First hole band in a continuum model of twisted bilayer MoS₂ at 3.7°, with a 5 meV bias

Take a moiré period of 4.9 nm and a mass of 0.55 mₑ, rounded so that a wave p = (h, j), in reciprocal vectors 60° apart, costs 152|p|² = 152(h² + hj + j²) meV. Summing over g = (1, 0), (−1, 1), (0, −1), and with illustrative couplings, one valley's holes see −10 Σ cos(g·r + 108°) + 2.5 in layer 1 and −10 Σ cos(g·r − 108°) − 2.5 in layer 2. Tunnelling out of layer 2 multiplies by −13 Σ exp(iq·r), over q = (−1/3, −1/3), (2/3, −1/3), (−1/3, 2/3). Bloch vector k has p = k + G + K in layer 1 and k + G − K in layer 2, with K = (1/3, 1/3). G is any reciprocal vector. With bands E₁(k) ≤ E₂(k) ≤ …, bound the first one's width W and the gap Δ = min E₂ − max E₁, and test whether the band is topological.

Bounds not marked as approximate are rounded outwards (lower ones down, upper ones up), scaled squared distances up and margins down. Percentages and bounds on W and Δ come from the printed numbers.

The potential is at least −31.9 and the tunnelling at most 39 in norm, so H ≥ 152|p|² − 70.9. Using that on the waves beyond a cutoff, in the Schur complement, gives a lower matrix to set against Ritz's. At Γ and ±K, combine each wave with its turns by 120°, which takes (1, 0) to (−1, 1), and by 240°, weighted by 1, ωᵐ and ω²ᵐ, with ω = exp(2πi/3). H conserves this rotation index m, and the waves with |p|² ≤ 1/3 give these small matrices:

k | m | layer: diagonal entry | size of coupling | lowest level ≤ | with more waves
Γ | 0 | 1: 152/3 + 2.5 − 10 cos 108° ≈ 56.26; 2: 152/3 − 2.5 − 10 cos 108° ≈ 51.26 | 26 | 27.7 | [26.9, 27.0]
Γ | 1 | 1: 152/3 + 2.5 − 10 cos 228° ≈ 59.86; 2: 152/3 − 2.5 − 10 cos 228° ≈ 54.86 | 13 | 44.2 | [41.5, 41.6]
Γ | 2 | 1: 152/3 + 2.5 − 10 cos 348° ≈ 43.39; 2: 152/3 − 2.5 − 10 cos 348° ≈ 38.39 | 13 | 27.7 | [27.4, 27.5]
K | 0 | 1: 152/3 + 2.5 − 10 cos 108° ≈ 56.26; 2: −2.5 | 13√3 | −10.1 | [−11.0, −10.9]
K | 1 | 1: 152/3 + 2.5 − 10 cos 348° ≈ 43.39 | – | 43.4 | [39.8, 39.9]
K | 2 | 1: 152/3 + 2.5 − 10 cos 228° ≈ 59.86 | – | 59.9 | [55.4, 55.5]
−K | 0 | 1: 2.5; 2: 152/3 − 2.5 − 10 cos 108° ≈ 51.26 | 13√3 | −6.3 | [−7.2, −7.1]
−K | 1 | 2: 152/3 − 2.5 − 10 cos 348° ≈ 38.39 | – | 38.4 | [35.0, 35.1]
−K | 2 | 2: 152/3 − 2.5 − 10 cos 228° ≈ 54.86 | – | 54.9 | [50.8, 50.9]

In the whole zone |k| ≤ 1/√3, and one lower matrix serves for all levels below 41 if the omitted waves lie higher:

waves | omitted waves at least | upper − lower for E₁ and E₂ at the corners
24 | 152(√(13/3) − 1/√3)² − 70.9 ≈ 273 | up to about 0.069
42 | 152(√(19/3) − 1/√3)² − 70.9 ≈ 501 | up to about 0.00039

The rotations and a mirror with complex conjugation leave 1/6 of the zone, a triangle with corners Γ = (0, 0), K′ = (2/3, −1/3) and K = (1/3, 1/3) (K′ is equivalent to −K). Cut it into cells, and let μ ≤ E₁ be the lower matrix's least eigenvalue. For any point c, μ − 152|k − c|² is concave in k, so its least value at the corners bounds the whole cell. With rounded entries, four triangles give E₁ ≥ −15.2:

corners | μ there | c | 152 × squared distance to c | least difference
Γ, (1/3, −1/6), (1/6, 1/6) | 26.9, 2.5, −0.4 | (0.23, 0.04) | 9.7, 4.9, 1.9 | −2.4
(1/6, 1/6), (1/3, −1/6), K | −0.4, 2.5, −11.0 | (0.33, 0.17) | 4.2, 17.1, 4.2 | −15.2
(1/3, −1/6), (1/2, 0), K | 2.5, −4.2, −11.0 | (0.33, 0.17) | 17.1, 4.4, 4.2 | −15.2
(1/3, −1/6), K′, (1/2, 0) | 2.5, −7.2, −4.2 | (0.6, −0.21) | 9.4, 1.8, 5.1 | −9.3

From above, freeze each cell's lowest state at its centre. Its energy is convex in k, so the corners prove E₁ ≤ 29.6:

corners | frozen state's energy there
Γ, (1/6, −1/12), (1/6, 1/6) | 29.6, 19.0, 3.3
(1/6, −1/12), (1/3, −1/6), (1/6, 1/6) | 16.1, 7.6, 8.8
(1/6, 1/6), (1/3, −1/6), K | 0.3, 19.2, −7.8
(1/3, −1/6), K′, K | 6.5, 4.5, 14.5

E₂ is bounded from below like E₁, after adding to the lower matrix a large multiple of the projector on the centre's lowest state, which has rank one. Conversely, E₁ ≤ −10.935 at K, E₁ ≥ 26.951 at Γ and E₂ ≤ 18.166 at about (0.512, −0.023), found by the bisection below, so Δ ≤ −8.785 and W ≥ 37.886. The slack is the distance to that, as a share of it. Now bisect the worst cell repeatedly, each half keeping its parent's bound if that is better. Here the corner values and distances aren't rounded.

triangles, at most | min E₁ ≥ | max E₁ ≤ | min E₂ ≥ | W ≤ | slack | time
4 | −14.9 | 29.6 | 13.2 | 44.5 | 17% | 0.1 s
16 | −10.942 | 27.001 | 17.150 | 37.943 | 0.15% | 0.4 s
64 | −10.942 | 27.001 | 18.165 | 37.943 | 0.15% | 1.0 s

So 37.886 ≤ W ≤ 37.943 and −8.836 ≤ Δ ≤ −8.785 meV. The bands overlap in energy, so these bounds don't show that band 1 is separate, or decide its Chern number.

As the bias (half of which is added to layer 1, and half taken from the last layer) varies from its 5 meV, these are the lowest state's m and the least margin by which it lies below the next:

bias | Γ | K | −K
0 | 0, by 0.61 | 0, by 46 | 0, by 46
5 | 0, by 0.40 | 0, by 50 | 0, by 42
15 | 2, by 0.53 | 0, by 59 | 0, by 33
40 | 2, by 4.0 | 0, by 82 | 0, by 15
80 | 2, by 7.5 | 0, by 117 | 1, by 1.0

So bands 1 and 2 touch at Γ between 5 and 15, and at −K between 40 and 80.